Lower bounds from smaller clusters, for charges (+2, +2, −1, −1, −1) of masses (∞, 3, 1, 1, 1) in a plane

Five point charges move in a continuous plane, with H = Σ pᵢ²/2mᵢ + Σᵢ<ⱼ qᵢqⱼ/rᵢⱼ and ħ = 1. Particles 1 to 5 have charges +2, +2, −1, −1, −1 and masses ∞, 3, 1, 1, 1. E is the bottom of the spectrum. No exclusion principle is imposed, as if identical particles were bosons or all had different internal states. Labels such as 13 name groups of particles. Bound E by splitting H.

Bounds are rounded outwards (lower ones down, upper ones up). Gaps, and percentages of them, come from the printed numbers.

If H is split into pieces, E is at least the sum of their ground energies. An attraction −g/r with kinetic energy νk²/2, where the momentum k is conjugate to the separation, has the ground energy −2g²/ν. An isolated pair has ν = 1/mᵢ + 1/mⱼ:
attracting pairs | g | ν | energy alone
13, 14, 15 | 2 | 1 | −8
23, 24, 25 | 2 | 4/3 | −6

Drop the repulsions (12, 34, 35, 45) and divide each particle's kinetic energy equally among its attractions. Rounded down, the pairs get ν₁₃ = ν₁₄ = ν₁₅ = 0.5; ν₂₃ = ν₂₄ = ν₂₅ = 11/18, so E ≥ −2[3 × 4/0.5 + 3 × 4/(11/18)] ≥ −87.273. Better, particle 2 gives 1/3 to 23, 1/3 to 24 and 1/3 to 25; 3 gives 0.56 to 13 and 0.44 to 23; 4 gives 0.56 to 14 and 0.44 to 24; 5 gives 0.56 to 15 and 0.44 to 25. Then ν₁₃ = ν₁₄ = ν₁₅ = 0.56; ν₂₃ = ν₂₄ = ν₂₅ = 0.5511, and E ≥ −2[3 × 4/0.56 + 3 × 4/0.5511] ≥ −86.407.

Any combination Σcₙpₙ with cⱼ − cᵢ = 1 (and c₁ = 0) is conjugate to the separation of i and j. A semidefinite program picks
k₁₃ = 0.169p₂ + p₃ + 0.058p₄ + 0.058p₅, ν₁₃ = 0.665
k₁₄ = 0.169p₂ + 0.058p₃ + p₄ + 0.058p₅, ν₁₄ = 0.665
k₁₅ = 0.169p₂ + 0.058p₃ + 0.058p₄ + p₅, ν₁₅ = 0.665
k₂₃ = −0.35p₂ + 0.65p₃ − 0.087p₄ − 0.087p₅, ν₂₃ = 0.751
k₂₄ = −0.35p₂ − 0.087p₃ + 0.65p₄ − 0.087p₅, ν₂₄ = 0.751
k₂₅ = −0.35p₂ − 0.087p₃ − 0.087p₄ + 0.65p₅, ν₂₅ = 0.751
To three decimals, Σνk² is 0.333p₂² + 0.998p₃² + 0.998p₄² + 0.998p₅² + 0.001p₂·p₃ + 0.001p₂·p₄ + 0.001p₂·p₅, and twice the kinetic energy is 0.333p₂² + p₃² + p₄² + p₅². Unrounded, the latter minus the former is positive semidefinite. So E ≥ −2[3 × 4/0.665 + 3 × 4/0.751] ≥ −68.048.

A triple can also keep part of a repulsion. Each takes a positive part of the kinetic form, which fixes its three ν (rounded here, with their shares of the isolated values; the rest of each is spent in triples that lack that pair). Its energy is at least inf (hφ)/φ for its Hamiltonian h and any φ > 0 (Barta). Here log φ is a polynomial of 255 terms in compactified distances, and Bernstein expansions verify the infimum. With optimized shares:
134 (and likewise 135, 145): potential −0.44/r₁₃ − 0.44/r₁₄ + 0.55/r₃₄, with ν₁₃ = 0.1622 (16%), ν₁₄ = 0.1622 (16%), ν₃₄ = 0.1293 (6.5%). Its pair 13 alone would have −2.387, and the triple is above −2.4228.
234 (and likewise 235, 245): potential −0.33/r₂₃ − 0.33/r₂₄ + 0.45/r₃₄, with ν₂₃ = 0.1554 (12%), ν₂₄ = 0.1554 (12%), ν₃₄ = 0.0280 (1.4%). Its pair 23 alone would have −1.402, and the triple is above −1.4172.
123 (and likewise 124, 125): potential −1.12/r₁₃ − 1.34/r₂₃ + (4/3)/r₁₂, with ν₁₃ = 0.6046 (60%), ν₂₃ = 0.7967 (60%), ν₁₂ = 0.0299 (9.0%). Its pair 23 alone would have −4.508, and the triple is above −5.4547.
So E ≥ −3 × 2.4228 − 3 × 1.4172 − 3 × 5.4547 ≥ −27.885.

From above, 300 correlated Gaussians give E ≤ −20.975, in ball arithmetic. Relative to that energy:
pieces | E ≥ | gap | seconds
pairs, equal shares | −87.273 | 316% | –
pairs, tuned shares | −86.407 | 312% | –
pairs, mixed momenta | −68.048 | 224% | 0.03
triples | −27.885 | 33% | 120
Thus −27.885 ≤ E ≤ −20.975, from the row for triples. Triples close 85% of the gap that pairs leave.

The rest is uncertified. The triples' own trial energies add up to −27.564, so up to about 4.6% of their gap comes from bounding them, and the rest from the splitting. With the repulsions dropped, the best triples would give about −63.6. In the Gaussian state the repulsion is 11.2 (12) and 10.2 (34, 35, 45), or 45% of the pairs' gap of 47.073. Each triple's mean in that state exceeds its bound. The last column is the loss, relative to |E|, of the best splitting without that triple and its copies.
triple | mean | excess, over all copies | loss without it
134 (×3) | −1.5850 | 2.5134 | 17%
234 (×3) | −0.4691 | 2.8443 | 13%
123 (×3) | −4.9378 | 1.5507 | 100%

The relaxations' optimal ⟨1/r⟩, beside the Gaussian state's:
pairs | coupling | pairs' optimum | triples' optimum | Gaussians
12 | +4 | dropped | 2.7 | 2.79
13, 14, 15 | −2 | 12.0 | 6.4 | 5.94
23, 24, 25 | −2 | 10.7 | 5.4 | 4.62
34, 35, 45 | +1 | dropped | 1.7 | 3.41